Closed-walk bounds for the Kitaev model on a 1/3-depleted square lattice, K = (2, 2, 3)

Spins 1/2, with their three Pauli matrices Γ, sit on an infinite square lattice with 1/3 of its sites removed. Its 2D cell has four sites (A1, A2, B, C), and A2(−1,1) is A2 shifted by (−1,1) cells. Each cell's five bonds form three symmetry classes:
class 1, K₁ = 2: A1–B, A2–B (making three-site paths)
class 2, K₂ = 2: A1–A2(−1,1) (making dimers)
class 3, K₃ = 3: A1–C, A2–C(0,−1) (making three-site paths)
A site uses a different Γ for each of its bonds in H = Σ K ΓᵢΓⱼ. Bound the ground-state energy per site, e, without assuming a flux sector.

Bounds are rounded outwards (lower ones down, upper ones up). Gaps come from the printed bounds.

Kitaev's mapping turns H into free Majorana fermions with conserved bond signs uᵢⱼ = −uⱼᵢ = ±1. For the best signs, e = −⟨|ε|⟩/2, averaged over the eigenvalues ε of Mᵢⱼ = iKuᵢⱼ. Row sums show |ε| ≤ 7. The moments μₙ = ⟨εⁿ⟩ count closed walks, and odd loops cancel against their reverses. Let w₁ be the mean product of iu around these loops, from −1 (π flux) to 1:
w₁: A1–B–A2–A1(1,−1)–C(1,−1)–A2(1,0)–B(1,0)–A1(1,0)–A2(0,1)–C, one decagon a cell
With ΣK² = 17 at A1, 8 at B and 18 at C,
  μ₂ = 15
  μ₄ = 378
  μ₆ = 10842
  μ₈ = 329736
  μ₁₀ = 10378440 + 25920w₁
  μ₁₂ = 334265256 + 2923776w₁
  μ₁₄ = 10946833920 + 209055168w₁

Cauchy–Schwarz gives e ≥ −√μ₂/2 ≥ −1.9365. An even polynomial that touches t = |ε| from above at 2 and 11/2 uses more:
  130196 + 46533t² − 1272t⁴ + 16t⁶ − 148500t = (t − 2)²(2t − 11)²(269 + 60t + 4t²) ≥ 0.
Averaging gives 148500⟨|ε|⟩ ≤ 520847 for any flux. So e ≥ −520847/297000 > −1.7537.

For a trial sector, take u = 1 along each bond as listed. Then w₁ = 1, and this sector has μ₄ = 378 and μ₆ = 10842. Hölder's inequality gives e ≤ −√(μ₂³/μ₄)/2 ≤ −1.4940, and polynomials under |ε| of degree 8, 12, 16, 20 and 60 give −1.6147, −1.6601, −1.6755, −1.6824 and −1.6951. An uncertified band sum is −1.6971.

Any even polynomial above |ε| on [0, 7] bounds e from below once every loop is given its worst flux. A linear program picks one of each degree, and Sturm's theorem checks it. The last two columns describe the uncertified optimum, and like the gap they use the loop relations.
degree | loop types | e ≥ | with loop relations | relative gap to −1.6951 | touches at t | w₁
2 | 0 | −1.9365 | −1.9365 | 14% | 3.9 | –
4 | 0 | −1.8400 | −1.8400 | 8.5% | 3.2, 7.0 | –
6 | 0 | −1.7531 | −1.7531 | 3.4% | 2.1, 5.4 | –
8 | 0 | −1.7404 | −1.7404 | 2.7% | 1.9, 5.2, 7.0 | –
10 | 1 | −1.7246 | −1.7246 | 1.7% | 1.6, 4.3, 5.8 | 1
12 | 1 | −1.7211 | −1.7211 | 1.5% | 1.5, 4.1, 5.7, 7.0 | 1
14 | 1 | −1.7147 | −1.7147 | 1.2% | 1.2, 3.3, 5.0, 5.9 | 1
16 | 3 | −1.7133 | −1.7127 | 1.0% | 1.2, 3.0, 4.9, 5.9, 7.0 | 1
18 | 4 | −1.7099 | −1.7086 | 0.80% | 1.0, 2.5, 4.4, 5.4, 6.0 | 1
20 | 5 | −1.7091 | −1.7075 | 0.73% | 0.9, 2.4, 4.2, 5.3, 6.0, 7.0 | 1
The 22 loop relations at degree 20 are the linear inequalities that follow when two loops' signs fix that of a third.

The best lower bound is the table's entry for degree 20 with loop relations, from a separate polynomial that isn't printed. So −1.7075 ≤ e ≤ −1.6951. The 0.0124 between the bounds is too wide for this energy argument to fix the sign of w₁.